An acceptor in a spherical valence band without spin–orbit coupling in an exchange field

The Luttinger parameters are γ₁ = 1 and γ₂ = γ₃ = −0.2. With spin-1 matrices J, in effective atomic units, H = 0.1p² + 0.6(p·J)² − J_z − 1/r. Enclose E, the lowest level with F_z = L_z + J_z = 1 and odd parity, in the 3D continuum.

Bounds are rounded outwards (lower ones down, upper ones up), and each ε up to which W ≥ 0 is proved is rounded down. Gaps and percentages come from the printed numbers.

The bands' inverse masses are 1.4 and 0.2. At p = 0 the states J_z = 1, 0, −1 have energies −1, 0 and 1, so the lowest edge is E₀ = −1. The kinetic energy is ½p·Gp for a 9×9 matrix G, whose symmetric choice has eigenvalues −1, 0.8 (×5) and 2 (×3). The momenta commute, so 0.6iε_abc J_c can be added to G_ab for free, which makes them 0.2 (×6) and 2.6 (×3).

The kinetic energy is at least 0.1p², and the sector's lowest Coulomb level has n = 2, so E ≥ −1/(2·0.2·2²) − 1 ≥ −1.6250. From above, the trial function r e^(−λr) with nℓ, m, spin = 2p, 0, 1 has ⟨H⟩ = 0.58λ² − 0.5λ − 1, and λ = 0.43 gives E ≤ −1.1077.

To prove E ≥ ε, show that H − ε has no negative eigenvalue. For a share t of the kinetic energy, write H − ε = [t(p² + λ²)/2 − 1/r] + W. The bracket is diagonal in the Sturmians, which are Coulomb functions with the common exponent λ and ⟨1/r⟩ = 1. Its entries are tλn − 1, with n = radial nodes + ℓ + 1, so only the first few are negative. W is a sum of squares ‖Xψ‖². Projecting each Xψ on a few Sturmians can only lower it, and leaves a finite matrix (Bazley–Fox).

Take t = 0.19, λ = 1.95 and ε = −1.3613, so that W = ½p·(G − 0.19)p + diag(0.0000625, 1.0000625, 2.0000625). Drop the last term, which is positive. Let c₁ to c₉ be ψ's coefficients on (nℓ, m, spin) = (2p, 1, 0), (2p, 0, 1), (3p, 1, 0), (3p, 0, 1), (4p, 1, 0), (4p, 0, 1), (4f, 2, −1), (4f, 1, 0), (4f, 0, 1). The bracket is nonnegative on all others, and on these it gives
  −0.259c₁² − 0.259c₂² + 0.1115c₃² + 0.1115c₄² + 0.482c₅² + 0.482c₆² + 0.482c₇² + 0.482c₈² + 0.482c₉².
Projected on n ≤ 3, the term in p·(G − t)p adds
  1.707(c₁ − 0.3046c₂ + 0.2303c₃ − 0.2284c₄ − 0.1706c₅ − 0.04816c₆ − 0.3956c₇ + 0.3539c₈ − 0.2167c₉)²
  + 1.549(c₂ − 0.1745c₃ + 0.1772c₄ − 0.1103c₅ − 0.2042c₆ − (45√3/137)c₇ + 0.5089c₈ − 0.3116c₉)²
  + 1.042(c₃ − 0.9907c₄ + (√10/5)c₅ − 0.6265c₆ + 0.001774c₇ − 0.001587c₈ + 9.719e-4 c₉)²
  + 0.01939(c₄ + (√10/5)c₆ + (8√3/73)c₇ − 0.1698c₈ + 0.1040c₉)²
  + 0.5899(c₅ − (120/121)c₆)²
  + 0.009710(c₆)²
  + 1.000(c₇ + 0.4263c₈ − 1.062c₉)²
  + 0.03635(c₈ − 0.8259c₉)²
  + 0.03510(c₉)².
The sum has the diagonal 1.45, 1.45, 1.29, 1.29, 1.56, 1.56, 2.25, 1.32, 1.90. Eliminating c₉ down to c₁ gives the pivots 1.90, 0.927, 1.71, 1.51, 0.859, 0.985, 0.227, 0.770, 0.030. With no negative pivots, E ≥ −1.3613.

Now every square is projected on n ≤ N + 1 and ℓ ≤ max ℓ + 1. The upper bound is Rayleigh–Ritz's on n ≤ N, with its own λ, and both are checked in interval arithmetic.
N | max ℓ | functions | λ | t | lower | upper | gap/binding | seconds, given λ
2 | 1 | 2 | 1.6 | 0.19 | −1.25 | −1.108 | 1.2 | 0.1
3 | 2 | 4 | 1.3 | 0.194 | −1.167 | −1.1086 | 0.50 | 0.09
4 | 3 | 9 | 1.3 | 0.156 | −1.133 | −1.1135 | 0.17 | 0.1
6 | 5 | 22 | 1 | 0.198 | −1.11657 | −1.11516 | 0.012 | 0.1
8 | 6 | 38 | 1 | 0.198 | −1.11579 | −1.11551 | 0.0024 | 0.2
11 | 7 | 74 | 1.2 | 0.16 | −1.115671 | −1.115633 | 3.3e-4 | 0.1
15 | 8 | 118 | 1.2 | 0.16 | −1.1156556 | −1.1156514 | 3.6e-5 | 0.2
21 | 9 | 220 | 1.5 | 0.1 | −1.11565330 | −1.11565286 | 3.8e-6 | 0.3
29 | 11 | 386 | 2 | 0.057 | −1.115652993 | −1.115652948 | 3.9e-7 | 0.7
The binding energy obeys 0.115652948 ≤ E₀ − E ≤ 0.115652993, and relative gaps use its lower end. The earlier lower bounds fall short of the best upper one by 440% (heaviest mass) and 212% (the worked projection).

Keeping only the lowest angular momenta, at N = 15 and the same λ, with t searched afresh:
max ℓ | its weight in ψ at N = 29 (uncertified) | lower | upper
1 | 0.9740 | none found | −1.108
3 | 0.0257 | −1.11617 | −1.11554
5 | 2.8e-4 | −1.1156588 | −1.1156504

At N = 15 and λ = 1.2, a small t leaves more Sturmians with tλn < 1, and a large t makes W ≥ 0 fail sooner:
t | 1/(tλ) | W ≥ 0 is proved up to ε = | lower
0.02 | 41.7 | −1.0144 | none found
0.04 | 20.8 | −1.0288 | none found
0.09 | 9.26 | −1.0648 | −1.1156596
0.16 | 5.21 | −1.1152 | −1.1156556
0.17 | 4.90 | −1.1224 | −1.12241

The best Ritz function's moments (uncertified), with the first trial's in brackets, are ⟨1/r⟩ ≈ 0.245 (0.215), ⟨r⟩ ≈ 5.25 (5.81), ⟨p²⟩ ≈ 0.257 (0.185), ⟨J_z⟩ ≈ 0.993 (1.00) and ⟨J_z²⟩ ≈ 0.995 (1.00).

Other levels, bounded the same way:
sector | level | lower | upper | level − E ≥ | ≤
F_z = 1, even | 1 | −1.71881 | −1.71865 | −0.60316 | −0.60299
F_z = 0, even | 1 | −1.0910 | −1.0873 | 0.0246 | 0.0284
F_z = 0, odd | 1 | −1.15800 | −1.15799 | −0.04235 | −0.04233

The sector's lowest level of H + gJ_z is concave in g, and its slope is the mean ⟨J_z⟩. So the chords between lower bounds at ±g and E ≤ −1.115652948 enclose that mean.
g | lower at g | lower at −g | mean ≥ | ≤
0.3 | −0.819068789 | −1.414142706 | 0.9886 | 0.9950
0.03 | −1.085870860 | −1.145451359 | 0.99273 | 0.99329
0.003 | −1.112674018 | −1.118632130 | 0.992976 | 0.993061